Certified correlations of the spin-1 Heisenberg strip of corner-sharing triangles with pendant spins

Each cell n ∈ ℤ has spins aₙ, bₙ and cₙ of length 1 (ħ = 1), and

H = Σₙ [aₙ·bₙ + bₙ·aₙ₊₁ + 0.5 (aₙ·aₙ₊₁ + bₙ·cₙ)].

Bound the mean of O = aₙ·aₙ₊₁, averaged over n, in every ground state, and then other correlations.

Bounds are rounded outwards (lower ones down, upper ones up). Widths come from the printed bounds.

The spectrum of O runs from −2 to 1. A matrix-product state of bond dimension χ = 48 has energy at most U = −2.8325 per cell. A ground state of H is a trial state for H + tΣₙO, so if that operator's energy is at least L(t), then t⟨O⟩ ≥ L(t) − U.

For t = 0.25, that operator is the sum of the translates of

K = a₁·b₁ + b₁·a₂ + 0.75 a₁·a₂ + 0.5 b₁·c₁.

The lowest sectors of K begin at −2.5 for total spin 0, −(7 + 2√7)/4 ≈ −3.073 for 1 and −2.648 for 2. So ⟨O⟩ ≥ (−3.073 + 2.8325)/0.25 ≥ −0.962.

Averaged over translations, any state's density matrix on the consecutive sites a₁, b₁, c₁, a₂, b₂, c₂, a₃ (written a₁…a₃) has equal marginals on its first and last four spins. Minimizing the energy over all such matrices, at round values of t picked with hindsight from the optimization below, gives:

t | L(t) | ⟨O⟩
−0.5 | −3.260 | ≤ 0.855
−0.2 | −2.9993 | ≤ 0.834
−0.1 | −2.9176 | ≤ 0.851
0.02 | −2.82708 | ≥ 0.271
0.05 | −2.8080 | ≥ 0.490
0.1 | −2.7913 | ≥ 0.412

With t optimized for each side (in places only coarsely), and shown rounded, the interval closes as follows. Each row rests on separate certificates, which are not printed. At infinite t, H drops out, which leaves a bound on O alone, such as an end of its spectrum. Widths are fractions of the operator's spectral range.

best cluster tried of each length, by L(0) | L(0) | best t found (lower, upper) | ⟨O⟩ | width | time
a₁…a₂ | −2.898 | 0.05714, −∞ | −0.832 to 1 | 61% | 0.2 s
c₁…a₃ | −2.887 | 0.0509, −∞ | −0.702 to 1 | 57% | 0.09 s
c₁…b₃ | −2.873 | 0.108245, −0.43 | −0.209 to 0.984 | 40% | 0.2 s
a₁…a₃ | −2.8411 | 0.0594, −0.194 | 0.498 to 0.834 | 11% | 1 s

Without any U, a₁…a₃ allows −1.501 to 1; with U = −1.99999 (χ = 1), −1.460 to 1; with U = −2.772 (χ = 2), −0.181 to 0.945; with U = −2.821 (χ = 4), 0.328 to 0.876.

The same method bounds other means. The last two columns, from the density matrix that gives L(0) and from the trial state, are uncertified.

operator | spectral range | proved on a₁…a₃ | width | at L(0) | trial state
aₙ·bₙ | 3 | −1.434 to −1.199 | 7.8% | −1.324 | −1.322
aₙ·aₙ₊₁ | 3 | 0.498 to 0.834 | 11% | 0.717 | 0.729
bₙ·cₙ | 3 | −1.218 to −0.977 | 8.0% | −1.104 | −1.105
(aₙ·bₙ)² | 3 | 2.096 to 2.528 | 14% | 2.313 | 2.306
(bₙ·cₙ)² | 3 | 1.946 to 2.264 | 11% | 2.104 | 2.106
cₙ·aₙ₊₁ | 3 | 0.762 to 0.911 | 5.0% | 0.850 | 0.840
(cₙ·aₙ₊₁)² | 3 | 1 to 1.042 | 1.4% | 1.011 | 1.012
cₙ·bₙ₊₁ | 3 | −0.893 to −0.534 | 12% | −0.752 | −0.710
bₙ·bₙ₊₁ | 3 | 0.499 to 0.813 | 10% | 0.675 | 0.677

These averages over n have consequences. The spins aₙ and bₙ are entangled for at least some n, as −1.199 < −1, the limit for separable states. The term 0.5 aₙ·aₙ₊₁ has a positive mean energy, at least 0.249.